Conditions for an energy difference from 2-RDM bounds: 10 electrons in 7 orbitals of the anion N=C([O-])S

The anion CH₂NOS⁻ (SMILES N=C([O-])S). It lies in the xy plane. Bond lengths in Å: N–C 1.25; C–O 1.20; C–S 2.11. We keep 10 electrons in 7 localized RHF/6-31G orbitals, and freeze the other 30. Filled in the mean field: 1 = sp(S), 2 = σ(C–S), 3 = p(O), 4 = πz(N–C), 5 = pz(S). Empty: 6 = πz*(N–C–O), 7 = σ*(C–S).

H = Σ h_pq E_pq + ½ Σ (pq|rs)(E_pq E_rs − δ_qr E_ps), where E_pq = a_p†a_q + b_p†b_q, and a and b annihilate up and down electrons. Our bounds are for this finite model, defined by these rounded integrals, with h_pq = h_qp, (pq|rs) = (qp|rs) = (rs|pq) and all others zero. Repulsion integrals under 8 were replaced by their mean field. All energies are in millihartree.
h11 = −3272, h22 = −3407, h33 = −2808, h44 = −2614, h55 = −2941, h66 = −2551, h77 = −2756, h12 = −270, h13 = 20, h17 = 119, h23 = −99, h27 = 17, h37 = −138, h45 = −28, h46 = 225, h56 = 2
(11|11) = 562, (11|22) = 380, (11|33) = 173, (11|44) = 181, (11|55) = 441, (11|66) = 196, (11|77) = 276, (22|22) = 509, (22|33) = 272, (22|44) = 268, (22|55) = 387, (22|66) = 321, (22|77) = 411, (33|33) = 691, (33|44) = 266, (33|55) = 194, (33|66) = 406, (33|77) = 396, (44|44) = 542, (44|55) = 190, (44|66) = 451, (44|77) = 359, (55|55) = 449, (55|66) = 213, (55|77) = 283, (66|66) = 516, (66|77) = 448, (77|77) = 502
(12|12) = 36, (15|15) = 77, (17|17) = 21, (23|23) = 10, (25|25) = 31, (26|26) = 10, (27|27) = 91, (36|36) = 8, (37|37) = 71, (46|46) = 117, (47|47) = 8, (57|57) = 8, (67|67) = 20
(11|13) = 9, (11|17) = 13, (11|23) = −16, (11|27) = −85, (11|37) = 31, (11|46) = −15, (11|56) = 27, (22|12) = 46, (22|13) = −9, (22|17) = −34, (22|23) = 9, (22|27) = −17, (22|37) = 48, (22|46) = −47, (33|12) = 8, (33|17) = −18, (33|27) = 72, (33|37) = −121, (33|46) = −70, (33|56) = −18, (44|12) = 16, (44|17) = −19, (44|23) = 20, (44|27) = 69, (44|37) = 35, (44|46) = 80, (44|56) = −22, (55|12) = 20, (55|23) = −10, (55|27) = −68, (55|37) = 27, (55|46) = −21, (55|56) = 24, (66|12) = 15, (66|13) = −9, (66|17) = −25, (66|23) = 28, (66|27) = 100, (66|37) = 16, (66|46) = −36, (66|56) = −25, (77|12) = 21, (77|13) = −10, (77|17) = −30, (77|23) = 30, (77|27) = 88, (77|37) = 39, (77|46) = −67, (77|56) = −13
(12|17) = −26, (15|16) = 10, (15|25) = 23, (15|57) = −9, (23|27) = 24, (23|37) = 15, (23|46) = −9, (25|57) = −14, (26|67) = 12, (27|37) = 10, (27|46) = −26, (27|56) = −16, (45|46) = −9, (47|67) = −8

Let Δ be the energy of the lowest doublet with 9 electrons less that of the lowest singlet with 10, which is an ionization energy within these orbitals. The difference of two lower bounds only estimates Δ. A rigorous window takes each lower bound against the other state's upper bound, so its width is the sum of the two gaps. Which conditions narrow it? The variational 2-RDM (two-electron reduced density matrix) lower bound, or bootstrap, is a semidefinite program. Its unknowns are the one- and two-body moments (expectation values), and it minimizes ⟨H⟩ under conditions that the true state meets. The moments that it finds, the minimizer, need not be those of any state. They can be taken real, and averaged over spin rotations and the changes of orbitals' signs that leave H unchanged. For an open shell, averaging over rotations makes the program smaller but the bound weaker. We start with the sum rules ⟨N⟩ = 10, ⟨E_pq N⟩ = 10⟨E_pq⟩ and ⟨S²⟩ = 0 for the singlet, or ⟨N⟩ = 9, ⟨E_pq N⟩ = 9⟨E_pq⟩ and ⟨S²⟩ = ¾ for the doublet, and with ⟨O†O⟩ ≥ 0 for every O that removes two electrons (the P condition), adds two (Q) or moves one (G). At each step we try further conditions, going on to larger ones, up to a limit, if none gains much. We shortlist them by their results, and from that list keep for both states the cheapest that narrows the window at least nine tenths as much as the best. Where a cost differs between the states we give the larger.

For orbital 1, say, α1 = a1†a1, β1 = b1†b1, α1′ = 1 − α1, n1 = E11, m1 = 2 − n1, q1 = n1 − 1, S1 is its spin, and z1, s1 and d1 project on zero, single and double occupation. Numbers are computed in floating point unless they are called proved. Proved bounds are rounded outwards. Unproved energies and gains can be off by 1 in their last digit, as we round them so that they add up. Working uses the printed numbers, an expectation value given without working uses the unrounded moments, and a 0 may be a small number rounded.

The upper bounds come from trial states. Their main configurations are given as the number of electrons in each orbital, with their weights rounded down.
With 10 electrons, the lowest singlet eigenvector is at −16658.644, with 2222200 97.3%, 2220220 1.4%, 2022202 0.49%, 2202202 0.27%, 2121211 0.14%, 2221210 0.11%.
With 9 electrons, the lowest doublet eigenvector is at −16513.962, with 2222100 84.1%, 2221200 8.3%, 2220120 1.5%, 2122101 1.5%, 2212101 1.4%, 2221110 1.0%.
They put Δ at 144.682.

Step 1. P, Q and G leave gaps of 1.042 and 10.963. So the difference of the two lower bounds has an error of −9.921, and the window on Δ has width 12.005.

We look at the singlet. We show a few of the moments, rounded, in units of 10⁻⁴. We mostly pick ones that differ a lot from the trial state's, or that a test below depends on.
moment | meaning | trial state | minimizer
m3 | holes in p(O) | 62 | 88
m3m4 | holes in p(O) times holes in πz(N–C) | 4 | 158
m3n6 | holes in p(O) times electrons in πz*(N–C–O) | 6 | 166
m4n7 | holes in πz(N–C) times electrons in σ*(C–S) | 24 | 182
n6n7 | electrons in πz*(N–C–O) times electrons in σ*(C–S) | 29 | 198
E64² | a pair from πz(N–C) to πz*(N–C–O) | −2384 | −2417
E73² | a pair from p(O) to σ*(C–S) | −1061 | −1241
Against the trial state, the minimizer changes the terms of H that move no electrons by +1.53. Among the others, it saves most on moving a pair from p(O) to σ*(C–S) (−1.28).
With K = n6 + n7 electrons excited, ⟨K(K − 1)⟩/⟨K⟩ would be 1 for double excitations alone. It is 1.00 in the trial state and 1.60 in the minimizer, whose excitations come in larger bunches.

To find the numbered tests, we scan thousands of simple inequalities at the minimizer, and pick a few that it breaks, favouring short ones with a large estimated gain.

Erdahl's T1 condition is ⟨O†O + OO†⟩ ≥ 0 for any sum O of products of three annihilators. The three-body terms cancel.
(1) This tests the amplitude for moving a pair from πz(N–C) to πz*(N–C–O) with the T1 operators u = a3a6b6 and v = a3a4b4, writing (u,v) for ⟨u†v + vu†⟩.
(u,u) = ⟨α3α6β6 + α3′α6′β6′⟩ = ⟨½ m3 + d6 − ½ m3n6⟩ = ½(88) + 152 − ½(166) = 113
(v,v) = ⟨α3α4β4 + α3′α4′β4′⟩ = ⟨1 − ½ m3 − m4 + z4 + ½ m3m4⟩ = 10000 − ½(88) − 327 + 150 + ½(158) = 9858
(u,v) = ⟨a6†b6†b4a4⟩ = ⟨½ E64²⟩ = ½(−2417) = −1208.5
For O = 8u + v, (O,O) = 64(113) + 9858 + 16(−1208.5) = −2246, which is impossible. The trial state gives 1946.

We look at the doublet.
moment | meaning | trial state | minimizer
q5 | excess electrons in pz(S) | 892 | 3296
s5 | pz(S) singly occupied | 9091 | 6681
m2n7 | holes in σ(C–S) times electrons in σ*(C–S) | 277 | 487
m3n7 | holes in p(O) times electrons in σ*(C–S) | 413 | 748
E32 | an electron from σ(C–S) to p(O) | 122 | 1019
Against the trial state, the minimizer changes the terms of H that move no electrons by +51.84. Among the others, it saves most on moving an electron from σ(C–S) to p(O) (−18.68), then an electron from sp(S) to σ(C–S) (−16.80), then an electron from p(O) to σ*(C–S) (−7.07).

(2) An odd number of electrons in σ(C–S), p(O) and σ*(C–S) leaves a net spin. With Y = m2 + m3 − n7 − 1 and T = S2 + S3 + S7, Y + 2Tz is odd, so its square is at least 1, and averaging over rotations gives 3Y² + 4T² ≥ 3.
⟨Y²⟩ = ⟨1 − m2 − m3 + 3 n7 + 2 z2 + 2 z3 + 2 d7 + 2 m2m3 − 2 m2n7 − 2 m3n7⟩ = 10000 − 1235 − 1433 + 3(603) + 2(52) + 2(151) + 2(151) + 2(205) − 2(487) − 2(748) = 7789
⟨T²⟩ = ⟨¾ s2 + ¾ s3 + ¾ s7 + 2 S2·S3 + 2 S2·S7 + 2 S3·S7⟩ = ¾(1130) + ¾(1132) + ¾(301) + 2(31) + 2(−182) + 2(−162) ≈ 1296
⟨3Y² + 4T² − 3⟩ = 3(7789) + 4(1296) − 30000 = −1449, which is impossible. The trial state gives 231.

(3) X = q5 + n6 − m4, the electrons in πz(N–C), pz(S) and πz*(N–C–O) less 3, takes integer values, so X² ≥ X.
⟨X⟩ = ⟨q5 + n6 − m4⟩ = 3296 + 689 − 1607 = 2378
⟨X²⟩ = ⟨1 + m4 + n6 + 2 z4 − s5 + 2 d6 − 2 m4q5 − 2 m4n6 + 2 q5n6⟩ = 10000 + 1607 + 689 + 2(260) − 6681 + 2(263) − 2(1488) − 2(1227) + 2(467) = 2165
⟨½X(X − 1)⟩ = ½(2165) − ½(2378) = −106.5, which is impossible. The trial state gives 1.8.

T2 is like T1, but for products of a creator followed by two annihilators. T2′ extends T2 by letting each of its two squares add its own single annihilators, on any of the same orbitals, to O. Braces limit O to some orbitals. Three sets in braces give the orbitals for each of O's three factors. We can ask that a few orbitals have a positive reduced density matrix, with only the electron numbers and spins that the other orbitals can complete. Its higher moments are new unknowns, shared with any other condition on those orbitals.
A condition's cost is its number of Lagrange multipliers: one for an equation or inequality, and r(r + 1)/2 for each spin block with r rows, which makes 3724 for P, Q and G. Its gain is the rise in the bound when we add it and solve again.
To search for good orbitals for a type of condition, we estimate the gains of many choices for one state, solve with up to three of the most promising, and list the best for that state. Other candidates may just take the orbitals of a numbered test. In all we solve with 16 conditions, and list 10.
condition | cost | singlet's gain | doublet's gain | error | width
(2) alone | 1 | 0.000 | 1.123 | −8.798 | 10.882
T1 on {3}{4,6}{4,6} | 11 | 0.286 | 0.618 | −9.589 | 11.101
(3) for every choice of orbitals | 35 | 0.000 | 0.306 | −9.615 | 11.699
T2′ on {3,7} | 81 | 0.003 | 0.000 | −9.924 | 12.002
T2′ on {4,6} | 81 | 0.000 | 0.026 | −9.895 | 11.979
density matrix of {4,5,6} | 104 | 0.008 | 2.310 | −7.619 | 9.687
density matrix of {2,3,7} | 104 | 0.047 | 3.331 | −6.637 | 8.627
T1 on {2,3,6,7} | 220 | 0.009 | 2.321 | −7.609 | 9.675
density matrices of {2,3,7}, {4,5,6} and {4,6,7} | 312 | 0.673 | 7.123 | −3.471 | 4.209
T2 on {2,3,7}†{3,7}{2,3,7} | 345 | 0.044 | 2.094 | −7.871 | 9.867
We keep the density matrices of {2,3,7}, {4,5,6} and {4,6,7}, and the gaps become 0.369 and 3.840.

Step 2. The doublet has the larger gap.
moment | meaning | trial state | minimizer
q5 | excess electrons in pz(S) | 892 | 1979
s5 | pz(S) singly occupied | 9091 | 8000
m2n7 | holes in σ(C–S) times electrons in σ*(C–S) | 277 | 382
m3n7 | holes in p(O) times electrons in σ*(C–S) | 413 | 485
E21 | an electron from sp(S) to σ(C–S) | 50 | 349

The negative eigenvalues of the whole T1 matrix, over spin orbitals, add up to −628 in those units, with most weight on products of the orbitals 367 (14%), 237 (14%), 346 (12%) and 267 (8%). Those of T2 add up to −2978, led by 6†46 (5%), 4†37 (4%), 6†36 (3%) and 7†46 (3%).

(4) An odd number of electrons in sp(S), σ(C–S), p(O) and σ*(C–S) leaves a net spin. With Y = m1 + m2 + m3 − n7 − 1 and T = S1 + S2 + S3 + S7, Y + 2Tz is odd, so 3Y² + 4T² ≥ 3.
⟨Y²⟩ = ⟨1 − m1 − m2 − m3 + 3 n7 + 2 z1 + 2 z2 + 2 z3 + 2 d7 + 2 m1m2 + 2 m1m3 − 2 m1n7 + 2 m2m3 − 2 m2n7 − 2 m3n7⟩ = 8841
⟨T²⟩ = ⟨¾ s1 + ¾ s2 + ¾ s3 + ¾ s7 + 2 S1·S2 + 2 S1·S3 + 2 S1·S7 + 2 S2·S3 + 2 S2·S7 + 2 S3·S7⟩ = 772
⟨3Y² + 4T² − 3⟩ = 3(8841) + 4(772) − 30000 = −389, which is impossible. The trial state gives 53.

(5) This tests the amplitude for moving an electron from sp(S) to σ(C–S) with the T1 operators u = a2a3a7 and v = a1a3a7.
(u,u) = ⟨α2α3α7 + α2′α3′α7′⟩ = ⟨½ n7 + ¼ m2m3 − ¼ m2n7 − ¼ m3n7 + ⅓ S2·S3 + ⅓ S2·S7 + ⅓ S3·S7⟩ = 0
(v,v) = ⟨α1α3α7 + α1′α3′α7′⟩ = ⟨½ n7 + ¼ m1m3 − ¼ m1n7 − ¼ m3n7 + ⅓ S1·S3 + ⅓ S1·S7 + ⅓ S3·S7⟩ = 110
(u,v) = ⟨−a2†a1α3′ + a2†a1α7⟩ = ⟨−⅙ E21m3 + ⅙ E21n7 − ⅙ E23E31 − ⅙ E71E27⟩ = 39
For O = 4u − v, (O,O) = 16(0) + 110 − 8(39) = −202, which is impossible. The trial state gives 71. Mixing in 202/273 ≈ 74% of the trial state would repair it, so alone it can close at most that much of the gap.

Doublet or quartet limits O to that spin.
We solve with 30 conditions, and list 10. From a long list like this one we also drop some at random, but never the best of all for that state.
condition | cost | singlet's gain | doublet's gain | error | width
(5) alone | 1 | 0.000 | 0.260 | −3.211 | 3.949
(4) alone | 1 | 0.000 | 0.363 | −3.108 | 3.846
quartet T2 on {1,2,7} | 45 | 0.005 | 0.007 | −3.469 | 4.197
density matrices of {1,2,7}, {2,3,6} and {3,4,6} | 312 | 0.016 | 0.147 | −3.340 | 4.046
T2 on {2,3,7}†{4,6}{4,5,6} | 345 | 0.003 | 0.097 | −3.377 | 4.109
T2′ on {2,3,6} | 606 | 0.000 | 0.012 | −3.459 | 4.197
T1 on {1,2,3,6,7} | 875 | 0.001 | 0.360 | −3.112 | 3.848
density matrices of {2,3,4,7} and {2,3,6,7} | 1694 | 0.184 | 0.927 | −2.728 | 3.098
quartet T2 on {2,3,5,7}†{1,2,3,4,7}{2,3,4,5,7} | 1830 | 0.030 | 0.266 | −3.235 | 3.913
T1 on {1,2,3,5,6,7} | 2695 | 0.006 | 0.433 | −3.044 | 3.770
We keep the density matrices of {2,3,4,7} and {2,3,6,7}, and the gaps become 0.185 and 2.913.

Step 3. The doublet has the larger gap.
moment | meaning | trial state | minimizer
q5 | excess electrons in pz(S) | 892 | 1482
s5 | pz(S) singly occupied | 9091 | 8500
m2n7 | holes in σ(C–S) times electrons in σ*(C–S) | 277 | 352
m2q5 | holes in σ(C–S) times excess electrons in pz(S) | 28 | 350
E21 | an electron from sp(S) to σ(C–S) | 50 | 219

(6) This tests the amplitude for moving an electron from sp(S) to σ(C–S) with the T1 operators u = a2a3a7, v = a1a3a7 and w = a2a4a6.
(u,u) = ⟨α2α3α7 + α2′α3′α7′⟩ = ⟨½ n7 + ¼ m2m3 − ¼ m2n7 − ¼ m3n7 + ⅓ S2·S3 + ⅓ S2·S7 + ⅓ S3·S7⟩ = 1
(v,v) = ⟨α1α3α7 + α1′α3′α7′⟩ = ⟨½ n7 + ¼ m1m3 − ¼ m1n7 − ¼ m3n7 + ⅓ S1·S3 + ⅓ S1·S7 + ⅓ S3·S7⟩ = 119
(w,w) = ⟨α2α4α6 + α2′α4′α6′⟩ = ⟨½ n6 + ¼ m2m4 − ¼ m2n6 − ¼ m4n6 + ⅓ S2·S4 + ⅓ S2·S6 + ⅓ S4·S6⟩ = 26
(u,v) = ⟨−a2†a1α3′ + a2†a1α7⟩ = ⟨−⅙ E21m3 + ⅙ E21n7 − ⅙ E23E31 − ⅙ E71E27⟩ = 32
(u,w) = ⟨a3†a7†a6a4⟩ = ⟨⅙ E34E76 − ⅙ E74E36⟩ = 4
(v,w) = 0
For O = 12u − 3v − w, (O,O) = 144(1) + 9(119) + 26 − 72(32) − 24(4) + 6(0) = −1159, which is impossible. The trial state gives 652.

(7) An odd number of electrons in σ(C–S), p(O), pz(S) and σ*(C–S) leaves a net spin. With Y = m2 + m3 − q5 − n7 and T = S2 + S3 − S5 + S7, Y + 2Tz is odd, so 3Y² + 4T² ≥ 3.
⟨Y²⟩ = ⟨1 + m2 + m3 + n7 + 2 z2 + 2 z3 − s5 + 2 d7 + 2 m2m3 − 2 m2q5 − 2 m2n7 − 2 m3q5 − 2 m3n7 + 2 q5n7⟩ = 1001
⟨T²⟩ = ⟨¾ s2 + ¾ s3 + ¾ s5 + ¾ s7 + 2 S2·S3 − 2 S2·S5 + 2 S2·S7 − 2 S3·S5 + 2 S3·S7 − 2 S5·S7⟩ = 6700
⟨3Y² + 4T² − 3⟩ = 3(1001) + 4(6700) − 30000 = −197, which is impossible. The trial state gives 227. So alone it can close at most 197/424 ≈ 46% of the gap.

We solve with 11 conditions, and list 9.
condition | cost | singlet's gain | doublet's gain | error | width
(7) alone | 1 | 0.000 | 0.031 | −2.697 | 3.067
(6) with any coefficients | 6 | 0.000 | 0.168 | −2.560 | 2.930
quartet T2 on {1,2,3,7} | 300 | 0.002 | 0.176 | −2.554 | 2.920
density matrices of {1,2,3}, {1,2,4}, {1,2,7} and {1,3,7} | 416 | 0.001 | 0.066 | −2.663 | 3.031
density matrix of {2,3,5,7} | 847 | 0.001 | 0.723 | −2.006 | 2.374
T2 on {1,2,3,6,7}†{4,6}{4,5,6} | 940 | 0.000 | 0.027 | −2.701 | 3.071
T2′ on {1,2,3,7} | 2928 | 0.002 | 0.196 | −2.534 | 2.900
all of T1 | 6958 | 0.015 | 0.344 | −2.399 | 2.739
T2 on {1,2,4,5,6,7}†{4,6}{1,2,4,5,7} | 8040 | 0.012 | 0.176 | −2.564 | 2.910
We keep the density matrix of {2,3,5,7}, and the gaps become 0.184 and 2.190.

In one more step we find no promising test that differs much from the earlier ones. We solve with 7 conditions, but the one that we would keep narrows the window by only 10%. We stop without it.

For comparison, P, Q and G would leave 0.522 and 5.726 with all of T1 at a cost of 6958, or 0.010 and 0.318 with all of T2′ at a cost of 74781.

For the member of the multiplet with Sz = S, which S₊ annihilates, instead of the average over rotations, P, Q and G alone would cost 10675 and leave an energy gap of 5.372 for the doublet.

For the conditions that we kept, the Lagrange multipliers write H as a constant plus terms with nonnegative expectation values (a sum-of-squares certificate, too long to print). Rounding them and the trial states, checking in exact arithmetic and rounding the result outwards proves −16658.829 ≤ E(singlet) ≤ −16658.644 and −16516.153 ≤ E(doublet) ≤ −16513.962.
So 142.491 ≤ Δ ≤ 144.867.